Stretching zero-point energy of 1,2-difluoroethane

Consider the 7 bonds of 1,2-difluoroethane (SMILES FCCF), with the dihedral F–C–C–F near 70°, leaving out all other motion: 1 and 2 are C–F (1.378 Å, a = 2 Å⁻¹); 3 is C–C (1.508 Å, a = 1.83 Å⁻¹); 4 and 5 are C–H (1.106 Å, a = 1.95 Å⁻¹); 6 and 7 are C–H (1.104 Å, a = 1.95 Å⁻¹). With Δrᵢ a bond's extension and aᵢ its Morse parameter, let xᵢ = aᵢΔrᵢ ∈ ℝ, pᵢ = −i∂/∂xᵢ and yᵢ = 1 − exp(−xᵢ). Wilson's kinetic matrix and B3LYP/def2-SVP force constants, rounded and without couplings under 0.4%, give symmetric matrices g and f. In cm⁻¹, H = p·gp + y·fy, with

p·gp = 9.17(p₁² + p₂²) + 9.41p₃² + 68.9(p₄² + p₅² + p₆² + p₇²) − 3.7(p₁p₃ + p₂p₃) − 3.6(p₁p₄ + p₂p₅) − 3.5(p₁p₆ + p₂p₇) − 3.3(p₃p₄ + p₃p₅) − 3.4(p₃p₆ + p₃p₇ + p₄p₆ + p₅p₇),
y·fy = 37300(y₁² + y₂²) + 34800y₃² + 34000(y₄² + y₅²) + 34400(y₆² + y₇²) + 1100y₁y₂ + 4800(y₁y₃ + y₂y₃) + 3100(y₁y₄ + y₂y₅) + 3000(y₁y₆ + y₂y₇) + 770(y₃y₄ + y₃y₅) + 860(y₃y₆ + y₃y₇) + 500(y₄y₆ + y₅y₇).

Bound its lowest eigenvalue E. All claims are about this model, not about experiment.

Bounds, including any figure marked "at least", are rounded outwards (lower ones down, upper ones up); within lower bounds, ε and d·η/2 are rounded up, and the bonds' energies down. The percentages below come from the printed numbers.

Uncoupled, each bond would be a Morse oscillator with energy √(gᵢᵢfᵢᵢ) − gᵢᵢ/4, in all 2·582.550 + 569.896 + 2·1513.330 + 2·1522.307 = 7806.270. Since |2gᵢⱼpᵢpⱼ| ≤ ε(gᵢᵢpᵢ² + gⱼⱼpⱼ²) for ε = |gᵢⱼ|/√(gᵢᵢgⱼⱼ), and likewise for f, paying for the cross terms leaves the shares (0.658, 0.658, 0.336, 0.838, 0.838, 0.838, 0.838) of the gᵢᵢ and (0.832, 0.832, 0.816, 0.936, 0.936, 0.937, 0.937) of the fᵢᵢ. So E ≥ 2·431.21 + 298.84 + 2·1341.09 + 2·1349.77 = 6542.98, and with one quantum in bond 3 the next level is at least 7135.94.

Completing a square with any vector field F(x) gives p·gp ≥ div F − F·g⁻¹F. Take F = N(y − η) for a matrix N with diagonal d, so that div F = Σdᵢ(1 − yᵢ), and put η = f⁻¹d/2. What remains is a quadratic form, and

E ≥ tr N − d·η/2 whenever f − Nᵀg⁻¹N ⪰ 0.

For N = diag(492.2, 492.2, 368.7, 1453.6, 1453.6, 1462, 1462) that matrix has the pivots 9290, 9230, 17500, 2520, 2380, 1500, 4.68, and E ≥ 7184.3 − 63.91. The choice N = √(gf) makes the matrix vanish. Its trace is half the sum of the harmonic frequencies 1008.0, 1154.7, 1252.2, 3036.9, 3038.0, 3097.7, 3097.7, which before their rounding is at least 7842.67. It has d = (575.39, 575.39, 557.12, 1529.19, 1529.19, 1538.20, 1538.20) and η = (0.00544, 0.00544, 0.00623, 0.0220, 0.0220, 0.0219, 0.0219), whose unrounded values give d·η/2 ≤ 72.18.

From above, take the product of exp(−bᵢ(1 − mᵢ)xᵢ + bᵢyᵢ), with b = (63.78, 63.78, 60.81, 22.21, 22.21, 22.34, 22.34) and means ⟨y⟩ = m = (0.00555, 0.00555, 0.00643, 0.022, 0.022, 0.0219, 0.0219). Its energy is 3868.01 (kinetic) + 3869.15 (variances) + 72.45 (m·fm). Ritz's method multiplies it by polynomials in y. Each distance below is to the best opposite bound, 7770.49 or 7770.64, relative to the anharmonic correction 72.18.

method | bound | distance | time
N diagonal | ≥ 7120.39 | 901% | 40 ms
N on bonds that meet (31 entries) | ≥ 7767.7 | 4.1% | 60 ms
N full (49 entries) | ≥ 7770.49 | 0.21% | 30 ms
degree 0 (1 function) | ≤ 7809.7 | 54% | 50 ms
degree 2 (36 functions) | ≤ 7772.1 | 2.2% | 60 ms
degree 4 (330 functions) | ≤ 7770.69 | 0.28% | 70 ms
degree 6 (1716 functions) | ≤ 7770.65 | 0.22% | 100 ms
degree 8 (6435 functions) | ≤ 7770.64 | 0.21% | 500 ms

Temple's inequality cannot start, since 7135.94 is 635 below the trial energy. So 7770.49 ≤ E ≤ 7770.64 for 1,2-difluoroethane, and the uncoupled value is too high by at least 35.

Forcing some entries of N to zero, and maximizing its trace again, shows what the 5 kinds of pair with the largest |NᵢⱼNⱼᵢ| are worth; the loss is the fall in the lower bound. Couplings are relative to the geometric mean of the diagonal, and the correlation of the y's is the Ritz state's.

pairs | bonds | in g | in f | correlation | loss
(1,3) (2,3) | C–F, C–C | −0.199 | 0.067 | −0.135 | 120
(3,4) (3,5) | C–C, C–H | −0.065 | 0.011 | −0.033 | 68
(3,6) (3,7) | C–C, C–H | −0.067 | 0.012 | −0.034 | 69
(1,4) (2,5) | C–F, C–H | −0.072 | 0.044 | −0.052 | 50
(1,6) (2,7) | C–F, C–H | −0.070 | 0.042 | −0.050 | 50

For other masses, recalculate the full N, and the Ritz value at degree 8 with b and m adapted to the new g. A deuteron on bond 4 makes g₄₄ = 37.12 and 7368.83 ≤ E ≤ 7368.99. A deuteron on bond 6 makes g₆₆ = 37.12 and 7366.44 ≤ E ≤ 7366.60. In this model deuterium therefore prefers bond 6 (C–H), by at least 2.2 cm⁻¹.

Gaps and ratios use the printed bounds unless stated. Intermediate decimals and uncertified values are each rounded from full precision. The final lower bound is that of the full N, kept to eight decimals.